Effective mass along ∇x from the ground state's density, in a base-centred orthorhombic lattice with space group Ama2

In the infinite continuum, H = −∇² + (∇²√ρ)/√ρ has ground state √ρ, where

ρ = 1 + 0.5 C₁ − 0.5 C₂ − 0.6 C₃
C₁ = cos y cos z
C₂ = cos y sin z
C₃ = sin x sin y cos z

The coordinates are the phases of the reciprocal basis vectors, in which ∇² = ∂x² + 1.5∂y² + 0.5∂z². For small k along ∇x the lowest band is φ|k|². Bound φ = m/m*, which is also a mean-field condensate's superfluid fraction at this density.

Bounds are rounded outwards (lower ones down, upper ones up). Percentages come from the printed numbers.

For periodic u, the state √ρ exp(iκ(x + u)) has energy κ²J, where J = ⟨ρ|∇(x + u)|²⟩ is a mean over the cell. The best u is exact to order κ², so φ = min J. Subdividing the cell proves 0.14 ≤ ρ ≤ 1.86, so φ ≥ 0.14. By Cauchy–Schwarz, any conserved current also gives a lower bound. A uniform one gives φ ≥ 1/⟨1/ρ⟩ ≥ 0.77, and straight streamlines (Leggett) the mean of each line's harmonic mean, φ ≥ 0.94. At fixed x, ρ averages to 1, so no u(x) improves on φ ≤ 1.

Any u has a residual r = ∇·ρ∇(x + u), and correcting it would lower J by exactly ⟨r (−∇·ρ∇)⁻¹ r⟩. Replacing ρ there by its extremes puts the minimum between J − R/0.14 and J − R/1.86, where R = ⟨r (−∇²)⁻¹ r⟩. These eight waves are needed, with −∇²f = tf:

wave | t | mean square
f₁ = cos x sin y cos z | 3 | 1/8
f₂ = sin 2x | 4 | 1/2
f₃ = sin 2x cos 2z | 6 | 1/4
f₄ = cos x sin 2y | 7 | 1/4
f₅ = cos x sin 2y sin 2z | 9 | 1/8
f₆ = cos x sin 2y cos 2z | 9 | 1/8
f₇ = sin 2x cos 2y | 10 | 1/4
f₈ = sin 2x cos 2y cos 2z | 12 | 1/8

∇x·∇C₁ = 0, ∇x·∇C₂ = 0 and ∇x·∇C₃ = f₁. So u = 0 has r = −0.6 f₁ and R = 0.6²×(1/8)/3 ≈ 0.01500, giving 0.892 ≤ φ ≤ 0.992, which gains nothing from below. Next vary u in f₁.

−∇·(C₁∇f₁) = f₄ + (5/4) f₆
−∇·(C₂∇f₁) = (5/4) f₅
−∇·(C₃∇f₁) = (1/4) f₂ + (3/8) f₃ − (5/8) f₇ − (3/4) f₈

With coefficient c₁, J = 1 + 0.15 c₁ + 0.375 c₁². Near its minimum, u = −0.2 f₁ has J ≈ 0.98500 and
r = −0.03 f₂ − 0.045 f₃ + 0.1 f₄ − 0.125 f₅ + 0.125 f₆ + 0.075 f₇ + 0.09 f₈.
Then R ≈ 0.001213 (its largest parts being 29% from f₄, 18% from f₆ and 18% from f₅), so 0.9763 ≤ φ ≤ 0.9844. The best u has the symmetry of ∇x·∇ρ, and all such waves up to a cutoff give:

symmetrized waves in u | J ≤ | φ ≥ | φ ≤ | width/(1 − φ) | time
2 with t ≤ 3 | 0.9851 | 0.9763 | 0.9844 | 49% | 0.8 ms
7 with t ≤ 6 | 0.9848 | 0.9772 | 0.9843 | 43% | 0.8 ms
17 with t ≤ 11 | 0.9837 | 0.9822 | 0.9836 | 8.4% | 0.7 ms
43 with t ≤ 18 | 0.98349 | 0.98309 | 0.98346 | 2.2% | 8 ms
100 with t ≤ 33 | 0.983419 | 0.983368 | 0.983416 | 0.29% | 6 ms
224 with t ≤ 55 | 0.9834095 | 0.9834028 | 0.9834090 | 0.037% | 9 ms
493 with t ≤ 91 | 0.98340811 | 0.98340759 | 0.98340807 | 0.0029% | 42 ms

So 1.01687186 ≤ m*/m ≤ 1.01687237. Second order in ρ − 1 gives 1 − 0.01500, which is provably too high, by about 9.6% of 1 − φ. Along ∇y, φ lies in [0.8672, 0.8673], so that direction is heavier. Along ∇z, φ lies in [0.9578, 0.9579], so that direction is heavier.

Changing the modulation gives:

ρ | second order | certified φ
1 + 0.25 C₁ − 0.25 C₂ − 0.3 C₃ | 0.9963 | [0.9961, 0.9962]
1 − 0.5 C₂ − 0.6 C₃ | 0.9850 | [0.9842, 0.9843]
1 + 0.5 C₁ − 0.6 C₃ | 0.9850 | [0.9837, 0.9838]
1 + 0.5 C₁ − 0.5 C₂ | 1 | 1